Band minimum with Rashba spin–orbit coupling, in a hexagonal lattice with plane group p31m

A spin-½ particle in the infinite plane has H = p² + 0.6 p₁σy − 0.6 p₂σx + V, where p₁ and p₂ are the components of −i∇ along ∇x and across it (on the side of ∇y), and

V = −0.5 C₁ + 0.3 C₂ − 0.3 C₃ − 0.2 C₄
C₁ = cos x + cos y + cos(x − y)
C₂ = cos(2x − y) + cos(x − 2y) + cos(x + y)
C₃ = sin(2x − y) − sin(x − 2y) − sin(x + y)
C₄ = cos 2x + cos 2y + cos(2x − 2y)

The coordinates are the phases bᵢ·r of the cell's reciprocal basis, so ∇² = ∂x² + ∂x∂y + ∂y², with energies in units of ħ²b₁²/2m. Reciprocal vectors G = (h, j) have integer entries, and |G|² = h² + hj + j². Bound its least energy E₁ over all Bloch vectors.

Bounds are rounded outwards (lower ones down, upper ones up), and squared distances are rounded up. Percentages come from the printed numbers.

Term by term V ≥ −(0.5×3 + 0.3×3 + 0.3×3 + 0.2×3) = −3.9, and subdividing the cell proves V ≥ v = −1.25. First bound E₀, the least energy of p² + V, whose eigenfunction is positive and so fully symmetric.

function | t = p² | mean square
f₁ = 1 | 0 | 1
f₂ = cos x + cos y + cos(x − y) | 1 | 3/2
f₃ = cos(2x − y) + cos(x − 2y) + cos(x + y) | 3 | 3/2
f₄ = sin(2x − y) − sin(x − 2y) − sin(x + y) | 3 | 3/2
f₅ = cos 2x + cos 2y + cos(2x − 2y) | 4 | 3/2
f₆ = cos(3x − 2y) + cos(3x − y) + cos(2x − 3y) + cos(2x + y) + cos(x − 3y) + cos(x + 2y) | 7 | 3
f₇ = sin(3x − 2y) + sin(3x − y) − sin(2x − 3y) − sin(2x + y) − sin(x − 3y) − sin(x + 2y) | 7 | 3
f₈ = cos 3x + cos 3y + cos(3x − 3y) | 9 | 3/2

C₁f₁ = f₂
C₂f₁ = f₃
C₃f₁ = f₄
C₄f₁ = f₅
Vf₁ = −0.5 f₂ + 0.3 f₃ − 0.3 f₄ − 0.2 f₅
C₁f₂ = (3/2) f₁ + f₂ + f₃ + (1/2) f₅
C₂f₂ = f₂ + f₅ + (1/2) f₆
C₃f₂ = (1/2) f₇
C₄f₂ = (1/2) f₂ + f₃ + (1/2) f₆ + (1/2) f₈
Vf₂ = −0.75 f₁ − 0.3 f₂ − 0.7 f₃ + 0.05 f₅ + 0.05 f₆ − 0.15 f₇ − 0.1 f₈

Orthogonal to f₁ and f₂, p² + V ≥ t + v ≥ 3 − 1.25 = 1.75. So E = −0.417 is a lower bound if the Schur complement of p² + V − E on f₁ and f₂ is nonnegative. Each other function lowers that by at most the product of its couplings over t + v − E, which leaves [[a, b], [b, c]], with
a = 0.417 − 0.27/2.167 − 0.06/3.167 ≥ 0.2734
c = 1.6755 − 0.735/2.167 − 0.00375/3.167 − 0.075/6.167 − 0.015/8.167 ≥ 1.3211
|b| = |−0.75 + 0.315/2.167 + 0.015/3.167| ≤ 0.6
As a > 0 and ac ≥ b², E₀ ≥ −0.417. From above, f₁ + u f₂ has energy (−1.5 u + 1.05 u²)/(1 + 1.5 u²), and u = 0.47 gives E₀ ≤ −0.355. More functions give −0.3998 ≤ E₀ ≤ −0.3997.

Without V the least energy is min [p² − 0.6 |p|] = −0.09, so E₁ ≥ −1.340. Multiplying the minimizing spinor plane wave by that eigenfunction gives E₁ ≤ E₀ − 0.09 ≤ −0.489. Completing squares, H = (p₁ + 0.3σy)² + (p₂ − 0.3σx)² − 0.18 + V. A gauge field, even a matrix one, can't bring the kinetic energy below that of the spinor's modulus, so this diamagnetic inequality gives E₁ ≥ E₀ − 0.18 ≥ −0.580. Or give a share s of p² to the spin terms and the rest to V, and add the two parts' least energies. These rows include the best of s = 0.1, 0.2, …, 0.9:

s | spin part ≥ | lattice part ≥ | E₁ ≥
0.2 | −0.450 | −0.464 | −0.914
0.4 | −0.225 | −0.545 | −0.770
0.6 | −0.150 | −0.652 | −0.802

V's symmetries, with the spin turned to match, and time reversal leave 1/12 of the zone, a triangle with corners Γ = (0, 0), M = (1/2, 0) and K = (1/3, 1/3). Keep 146 spinor waves, and use H ≥ p² − 0.6 |p| − 1.25 on the rest, with |p| ≥ |G| − max |k|, in a Schur complement at energy 0.4, to get a lower matrix. Cut the domain into cells, and let μ be the lower matrix's least eigenvalue at k, which is at most the lowest band there. For any point c, μ − |k − c|² is concave in k, so its least value at the corners bounds the whole cell. With rounded entries, eight triangles give E₁ ≥ −0.550:

corners | μ there | c | squared distance to c | least difference
Γ, (1/4, 0), (1/6, 1/6) | −0.507, −0.537, −0.539 | (0.14, 0.09) | 0.041, 0.011, 0.009 | −0.548
(1/6, 1/6), (1/3, 1/12), (1/4, 1/4) | −0.539, −0.538, −0.537 | (0.25, 0.16) | 0.007, 0.007, 0.009 | −0.546
(1/4, 0), (1/3, 1/12), (1/6, 1/6) | −0.537, −0.538, −0.539 | (0.25, 0.09) | 0.009, 0.007, 0.007 | −0.546
(1/4, 0), M, (1/3, 1/12) | −0.537, −0.527, −0.538 | (0.36, 0) | 0.013, 0.020, 0.006 | −0.550
(1/4, 1/4), (1/3, 1/12), (1/3, 5/24) | −0.537, −0.538, −0.534 | (0.29, 0.16) | 0.007, 0.005, 0.007 | −0.544
(1/4, 1/4), (1/3, 5/24), K | −0.537, −0.534, −0.528 | (0.27, 0.27) | 0.002, 0.004, 0.013 | −0.541
(1/3, 1/12), (5/12, 1/6), K | −0.538, −0.531, −0.528 | (0.33, 0.19) | 0.012, 0.007, 0.022 | −0.550
(1/3, 1/12), M, (5/12, 1/6) | −0.538, −0.527, −0.531 | (0.37, 0.1) | 0.003, 0.014, 0.010 | −0.541

Ritz's value at about (0.195, 0.195), found by the bisection below, gives E₁ ≤ −0.539308. The slack is the distance to the best upper bound, as a share of E₀ − E₁ ≈ 0.140. Now bisect the worst cell repeatedly, each half keeping its parent's bound if that is better. Here the corner values and distances aren't rounded.

method | E₁ ≥ | slack | time
diamagnetic | −0.580 | 29% | –
sharing, s = 0.4 | −0.770 | 165% | –
one triangle | −0.601 | 44% | 26 ms
eight triangles | −0.5485 | 6.6% | 0.3 s
30 triangles | −0.54019 | 0.63% | 1.0 s
120 triangles | −0.539317 | 0.0064% | 4.1 s

So −0.539317 ≤ E₁ ≤ −0.539308. At Γ the band is at least −0.507, so the minimum isn't there. The spin terms gain between 1.55 and 1.56 times what they do without V. At other couplings:

spin–orbit terms times | E₀ − E₁ | without V | a near-best k
0.5 | [0.034, 0.035] | 0.023 | (0.10, 0.07)
1 | [0.139, 0.140] | 0.090 | (0.20, 0.20)
1.5 | [0.310, 0.311] | 0.203 | (0.31, 0.30)